Density-matrix bounds for BN⁻ as its bond stretches, (7e, 7o)

The bond length is set to r = 1.1, 1.28, 1.5, 1.9, 2.2, 2.6 and 3.2 Å. At each point H is the Coulomb Hamiltonian of 7 electrons in the 7 natural orbitals of a ²A₁ CASSCF/cc-pVDZ solution, with 3 inner orbitals (3 a₁) kept full. The orbitals are instead those of ²B₁ at 2.2, 2.6 and 3.2 Å. This finite model is defined by its integrals in double precision, and its lower bounds say nothing about the continuum.

Orbitals at 1.28 Å (C2v labels; main atomic weights):
1 (a₁): σ; N 2p 66%, B 2s 27%
2 (b₁), 3 (b₂): π; N 2p 59%, B 2p 40%
4 (a₁): σ on B; B 2p 46%, B 2s 45%
5 (b₁), 6 (b₂): π*; B 2p 57%, N 2p 41%
7 (a₁): σ*; B 2p 29%, B 2s 21%, N 2p 17%, non-valence 17%

E(r) is H's lowest doublet eigenvalue, in millihartree (mEh) from −79.021 hartree. The correlation energy will mean its depth below Φ, the high-spin determinant of these orbitals with most weight in that state. How do the lower bounds hold up along this path, and what do they prove about its shape?

Energy bounds are rounded outwards (lower ones down, upper ones up). The gaps and percentages that follow come from the printed numbers.

⟨H⟩ is linear in the one- and two-electron density matrices (the moments), so its minimum under conditions that every state obeys is a lower bound, here certified in interval arithmetic. The minimizing moments are called the optimum. With annihilators a, occupations n = a†a and their total N, ⟨B†B⟩ ≥ 0 for any linear combination B of monomials aa (D), a†a† (Q) or a†a (G). For aaa (T1) or a†aa (T2), the three-electron terms cancel in ⟨B†B + BB†⟩ ≥ 0. With S_z = S = 1/2, the sum rules are ⟨X(N↑ − 4)⟩ = ⟨X(N↓ − 3)⟩ = ⟨XS₊⟩ = 0 for X = 1 or a†a.

Full CI gives the trial state Ψ, which is numerically exact, so the gaps below are the lower bounds' own slack.
r | state | natural occupations | weight of Φ | correlation energy | E ≤
1.1 Å | ²A₁ | 1.98 1.95 1.95 1.00 0.05 0.05 0.01 | 0.94 | 97.8 | −51.862
1.28 Å | ²A₁ | 1.97 1.93 1.93 1.01 0.07 0.07 0.02 | 0.91 | 122 | −121.706
1.5 Å | ²A₁ | 1.95 1.89 1.89 1.02 0.11 0.11 0.03 | 0.86 | 155 | −91.250
1.9 Å | ²A₁ | 1.90 1.80 1.80 1.03 0.20 0.20 0.07 | 0.77 | 207 | 17.06
2.2 Å | ²B₁ | 1.93 1.86 1.63 0.99 0.37 0.13 0.08 | 0.69 | 169 | 56.12
2.6 Å | ²B₁ | 1.94 1.75 1.35 1.00 0.65 0.25 0.07 | 0.48 | 225 | 89.59
3.2 Å | ²B₁ | 1.94 1.49 1.13 1.00 0.87 0.51 0.06 | 0.29 | 311 | 109.29
At 2.6 Å and 3.2 Å, Φ is a poor reference. It may lie well above the Hartree–Fock determinant, which would make the relative gaps there look smaller.

Lower bounds, with each gap as a share of the correlation energy:
r | DQ | DQG | DQG+T1 | DQG+T1+T2
1.1 Å | −529 (488%) | −57.44 (5.7%) | −54.75 (3.0%) | −52.290 (0.44%)
1.28 Å | −760 (523%) | −130.80 (7.5%) | −126.27 (3.7%) | −122.513 (0.66%)
1.5 Å | −941 (548%) | −107.75 (11%) | −99.31 (5.2%) | −92.876 (1.0%)
1.9 Å | −1186 (581%) | −23.3 (19%) | −4.6 (10%) | 11.44 (2.7%)
2.2 Å | −1343 (828%) | 25.1 (18%) | 41.33 (8.8%) | 52.51 (2.1%)
2.6 Å | −1529 (719%) | 62.2 (12%) | 75.31 (6.3%) | 85.24 (1.9%)
3.2 Å | −1728 (591%) | 83.6 (8.3%) | 94.45 (4.8%) | 102.70 (2.1%)
mean seconds | 0.1 | 0.2 | 0.5 | 3.3

Next is the DQG optimum, uncertified. An eigenvalue is the least value of a condition's mean square over B with coefficients of norm 1 (– if above −10⁻⁵). At 1.9 Å, 2.2 Å, 2.6 Å and 3.2 Å another doublet is so close that the optimum may resemble a mixture of states.
r | DQG gap | largest difference from Ψ's occupations | T1 eigenvalue | T2 eigenvalue | gap closed by T1
1.1 Å | 5.578 | 0.0090 | −0.0045 | −0.0064 | 48%
1.28 Å | 9.094 | 0.026 | −0.0093 | −0.012 | 50%
1.5 Å | 16.50 | 0.11 | −0.021 | −0.025 | 51%
1.9 Å | 40.36 | 0.52 | −0.041 | −0.056 | 46%
2.2 Å | 31.02 | 0.16 | −0.052 | −0.059 | 52%
2.6 Å | 27.39 | 0.15 | −0.048 | −0.063 | 48%
3.2 Å | 25.69 | 0.16 | −0.053 | −0.078 | 42%

At 1.28 Å, Ψ has the leading weights |2221000⟩ 0.909, |2111110⟩ 0.018, |2021200⟩ 0.016 (digits are occupations of that point's natural orbitals, in order). The DQG optimum violates T1, for example on orbitals 4 [σ on B] and 5 [π*]. For B = a₅↓a₄↓a₄↑ (braces are anticommutators), {B†, B} = n₄↑n₄↓n₅↓ + (1−n₄↑)(1−n₄↓)(1−n₅↓) = 1 − n₄↑ − n₄↓ − n₅↓ + n₄↑n₄↓ + n₄↑n₅↓ + n₄↓n₅↓ has the mean 0.003 in Ψ, but −0.004 in that optimum. Alone, this inequality gives E ≥ −130.76, closing 0.4% of the gap.

That optimum also violates T2, for example on orbitals 2, 3 [π] and 5, 6 [π*]. Take B₁ = a†₂↑a₃↓a₃↑ and B₂ = a†₅↓a₆↓a₃↓.
rounded mean of | Ψ | DQG
{B₁†, B₁} = (1−n₂↑)n₃↑n₃↓ + n₂↑(1−n₃↑)(1−n₃↓) = n₂↑ − n₂↑n₃↑ − n₂↑n₃↓ + n₃↑n₃↓ | 0.0402 | 0.0466
{B₂†, B₂} = n₃↓(1−n₅↓)n₆↓ + (1−n₃↓)n₅↓(1−n₆↓) | 0.0036 | −0.0008
{B₁†, B₂} = −[n₃↓ + (1−n₃↓)]a†₃↑a†₅↓a₆↓a₂↑ = −a†₃↑a†₅↓a₆↓a₂↑ | −0.0088 | −0.0110
The last column's −0.0008 for B₂ is already impossible, and the cross term makes it worse. For B = B₁ + 3B₂, ⟨B†B + BB†⟩ = 0.0466 − 9×0.0008 − 6×0.0110 = −0.0266, against 0.0198 in Ψ. Alone, this 2×2 block gains next to nothing.

At 1.9 Å, where the DQG gap is largest in mEh, Ψ has the leading weights |2221000⟩ 0.765, |2021200⟩ 0.041, |2201020⟩ 0.041. The DQG optimum violates T1, for example on orbitals 2 [π] and 5 [π*]. For B = a₅↑a₂↓a₂↑, {B†, B} = n₂↑n₂↓n₅↑ + (1−n₂↑)(1−n₂↓)(1−n₅↑) = 1 − n₂↑ − n₂↓ − n₅↑ + n₂↑n₂↓ + n₂↑n₅↑ + n₂↓n₅↑ has the mean 0.005 in Ψ, but −0.015 in that optimum. Alone, this inequality gains next to nothing.

That optimum also violates T2, for example on orbitals 2, 3 [π] and 5, 6 [π*]. Take B₁ = a†₃↑a₂↓a₂↑ and B₂ = a†₆↑a₅↑a₂↓.
rounded mean of | Ψ | DQG
{B₁†, B₁} = n₂↑n₂↓(1−n₃↑) + (1−n₂↑)(1−n₂↓)n₃↑ = n₃↑ + n₂↑n₂↓ − n₂↑n₃↑ − n₂↓n₃↑ | 0.111 | 0.146
{B₂†, B₂} = n₂↓n₅↑(1−n₆↑) + (1−n₂↓)(1−n₅↑)n₆↑ | 0.045 | −0.001
{B₁†, B₂} = −[n₂↓ + (1−n₂↓)]a†₂↑a†₆↑a₅↑a₃↑ = −a†₂↑a†₆↑a₅↑a₃↑ | 0.063 | 0.065
The last column's −0.001 for B₂ is already impossible, and the cross term makes it worse. For B = B₁ − 2B₂, ⟨B†B + BB†⟩ = 0.146 − 4×0.001 − 4×0.065 = −0.118, against 0.039 in Ψ. Alone, this 2×2 block gains next to nothing.

At 3.2 Å, Ψ has the leading weights |2221000⟩ 0.286, |2201200⟩ 0.188, |2211100⟩ 0.150. The DQG optimum violates T1, for example on orbitals 1 [B 2sσ], 6 [σ*] and 7 [B 2pπ]. For B = a₇↑a₆↓a₁↓, {B†, B} = n₁↓n₆↓n₇↑ + (1−n₁↓)(1−n₆↓)(1−n₇↑) = 1 − n₁↓ − n₆↓ − n₇↑ + n₁↓n₆↓ + n₁↓n₇↑ + n₆↓n₇↑ has the rounded mean 0.000 in Ψ, but −0.021 in that optimum. Alone, this inequality gains next to nothing.

One point's lower bound and another's upper bound enclose E(3.2 Å) − E(1.28 Å), which the trial energies put at 230.996.
conditions | at least | at most | width over that
DQG | 83.6 − (−121.706) = 205.306 | 109.29 − (−130.80) = 240.09 | 15%
DQG+T1 | 94.45 − (−121.706) = 216.156 | 109.29 − (−126.27) = 235.56 | 8.4%
DQG+T1+T2 | 102.70 − (−121.706) = 224.406 | 109.29 − (−122.513) = 231.803 | 3.2%
DQG proves that 1.28 Å is the lowest of these points in this orbital space, whereas DQ cannot rule out 1.1 Å, 1.5 Å, 1.9 Å, 2.2 Å, 2.6 Å or 3.2 Å.